The equation of state of the Hubbard model on the dimerized chain

Spin-½ electrons move on an infinite one-dimensional lattice with sites A and B in each cell. Each cell's bonds, with the far end's cell offset in brackets, are of two types:
  α (strong): A–B, with t = 1
  β (weak): B–A(1), with t = 0.3
Each site has two bonds.

  H = −Σ_bonds t T_ij + Σ_sites U d_i,

with T_ij = Σ_σ (c†_iσ c_jσ + h.c.), n_i = n_i↑ + n_i↓ and d_i = n_i↑ n_i↓. Here U = 4. Let e(n) be the ground-state energy per site at n electrons per site. What do bounds on it prove about the chemical potential, the charge gap at n = 1 and phase separation?

Bounds are rounded outwards (lower ones down, upper ones up), and the lines' intercepts down; a tiny safety margin can shift even round values. Percentages come from the printed numbers.

Lower bounds come from Anderson's argument. In a symmetry-averaged state equivalent terms have equal means, so one cell of H − μ Σ n_i has the same mean as any cluster operator h with the same total coefficient for each type of term. That mean is at least the lowest level of h over all particle numbers. All sites are equivalent. The coefficients are optimized on the sites A0 B0 A1 B1, and then on A0 B0 A1 B1 A2 B2 A3 B3, there with T_ij and S_i·S_j allowed on further pairs (S_i the spin at i), in 8 s a point. Sites are named by position, so B1 is site B of cell 1. Upper bounds are from matrix-product states of bond dimension up to 56. The gap between the two is given relative to the energy that the upper bound gains over uncorrelated sites, filled at random so as to minimize just the on-site terms.

At n = 1, with sites numbered from 1 as listed, the coefficients on four sites, at μ = 1.11, round to
  h = −(T_12 + T_34)/2 − 0.3 T_23 + 1.13(d_1 + d_4)/2 + 6.87(d_2 + d_3)/2 + 0.32(n_1 + n_4)/2 − 2.54(n_2 + n_3)/2.
With 0, 1, 2, … electrons the lowest levels are about 0.00, −1.70, −2.96, −3.055, −3.086, −2.17, −1.19, 0.96, 3.56. The proved minimum gives e ≥ [−3.0864 + 1.11 × 2]/2 = −0.4332.

The table's other lower bounds, including all those on 8 sites, come from separate certificates that are not shown. Unless stated otherwise, what follows uses the better lower bound in each row. Each certificate holds at every density, as a line of slope μ below e(n).
n | lower bound, 4 sites | lower bound, 8 sites | upper bound | uncorrelated sites | gap | the better bound's line
1/6 | −0.2167 | −0.2129 | −0.2104 | 0 | 1.2% | −0.0133 − 1.198n
1/4 | −0.3251 | −0.3109 | −0.3053 | 0 | 1.8% | −0.0457 − 1.061n
1/3 | −0.4043 | −0.3947 | −0.3900 | 0 | 1.2% | −0.0711 − 0.971n
1/2 | −0.5571 | −0.5320 | −0.5286 | 0 | 0.64% | −0.269 − 0.526n
2/3 | −0.5570 | −0.5417 | −0.5349 | 0 | 1.3% | −0.6111 + 0.104n
3/4 | −0.5519 | −0.5299 | −0.5212 | 0 | 1.7% | −0.7092 + 0.239n
1 | −0.4332 | −0.4256 | −0.4255 | 0 | 0.024% | −2.4226 + 1.997n
7/6 | 0.1522 | 0.1660 | 0.1703 | 0.6667 | 0.87% | −4.0667 + 3.628n
5/4 | 0.4481 | 0.4701 | 0.4788 | 1.0000 | 1.7% | −4.1799 + 3.72n
Exactly, e(0) = 0 and e(2) = 4.

Since e is convex, its slopes on either side of n lie between those of any chords to a lower and a higher density. The best chords give:
  n = 1/6: μ ≥ (−0.2129 − 0)/(1/6) ≥ −1.28 and μ ≤ (−0.3053 + 0.2129)/(1/12) ≤ −1.10
  n = 1/4: μ ≥ (−0.3109 + 0.2104)/(1/12) ≥ −1.21 and μ ≤ (−0.3900 + 0.3109)/(1/12) ≤ −0.94
  n = 1/3: μ ≥ (−0.3947 + 0.3053)/(1/12) ≥ −1.08 and μ ≤ (−0.5286 + 0.3947)/(1/6) ≤ −0.80
  n = 1/2: μ ≥ (−0.5320 + 0.3900)/(1/6) ≥ −0.86 and μ ≤ (−0.5349 + 0.5320)/(1/6) ≤ −0.01
  n = 2/3: μ ≥ (−0.5417 + 0.5286)/(1/6) ≥ −0.08 and μ ≤ (−0.5212 + 0.5417)/(1/12) ≤ 0.25
  n = 3/4: μ ≥ (−0.5299 + 0.5349)/(1/12) ≥ 0.06 and μ ≤ (−0.4255 + 0.5299)/0.25 ≤ 0.42
  n = 1: μ ≥ (−0.4256 + 0.5212)/0.25 ≥ 0.38 and μ ≤ (0.1703 + 0.4256)/(1/6) ≤ 3.58
  n = 7/6: μ ≥ (0.1660 + 0.4255)/(1/6) ≥ 3.54 and μ ≤ (0.4788 − 0.1660)/(1/12) ≤ 3.76
  n = 5/4: μ ≥ (0.4701 − 0.1703)/(1/12) ≥ 3.59 and μ ≤ (4 − 0.4701)/0.75 ≤ 4.71
The charge gap at n = 1, the jump of the slope, is at most 3.58 − 0.38 = 3.2. Chords cannot show that it is positive.

If two densities coexist, e is linear between them. That rules out these pairs, and any that enclose them:
  0 and 1/4: mixed with weights 1/3 and 2/3, they have energy at least −0.2073, but e(1/6) ≤ −0.2104;
  1/6 and 1/3: mixed with weights 1/2 and 1/2, they have energy at least −0.3038, but e(1/4) ≤ −0.3053;
  1/4 and 1/2: mixed with weights 2/3 and 1/3, they have energy at least −0.3846, but e(1/3) ≤ −0.3900;
  1/3 and 2/3: mixed with weights 1/2 and 1/2, they have energy at least −0.4682, but e(1/2) ≤ −0.5286;
  1/2 and 3/4: mixed with weights 1/3 and 2/3, they have energy at least −0.5306, but e(2/3) ≤ −0.5349;
  2/3 and 1: mixed with weights 3/4 and 1/4, they have energy at least −0.5127, but e(3/4) ≤ −0.5212;
  3/4 and 7/6: mixed with weights 2/5 and 3/5, they have energy at least −0.1124, but e(1) ≤ −0.4255;
  1 and 5/4: mixed with weights 1/3 and 2/3, they have energy at least 0.1715, but e(7/6) ≤ 0.1703;
  7/6 and 2: mixed with weights 9/10 and 1/10, they have energy at least 0.5494, but e(5/4) ≤ 0.4788.

At a given μ the density minimizes e − μn. A line a + sn and a trial value Φ of e − μn then require a + (s − μ)n ≤ Φ.
  At μ = 0 the state with n = 2/3 reaches −0.5349, so n ≥ (−0.5349 + 0.2690)/(−0.526) ≥ 0.50 and n ≤ (−0.5349 + 0.7092)/0.239 ≤ 0.73.
  At μ = 1 the state with n = 1 reaches −1.4255, so n ≥ (−1.4255 + 0.7092)/(0.239 − 1) ≥ 0.94 and n ≤ (−1.4255 + 2.4226)/(1.997 − 1) ≤ 1.01.
  At μ = 2 the state with n = 1 reaches −2.4255, so n ≥ (−2.4255 + 0.7092)/(0.239 − 2) ≥ 0.97 and n ≤ (−2.4255 + 4.0667)/(3.628 − 2) ≤ 1.01.
  At μ = 2.5 the state with n = 1 reaches −2.9255, so n ≥ (−2.9255 + 2.4226)/(1.997 − 2.5) ≥ 0.99 and n ≤ (−2.9255 + 4.0667)/(3.628 − 2.5) ≤ 1.02.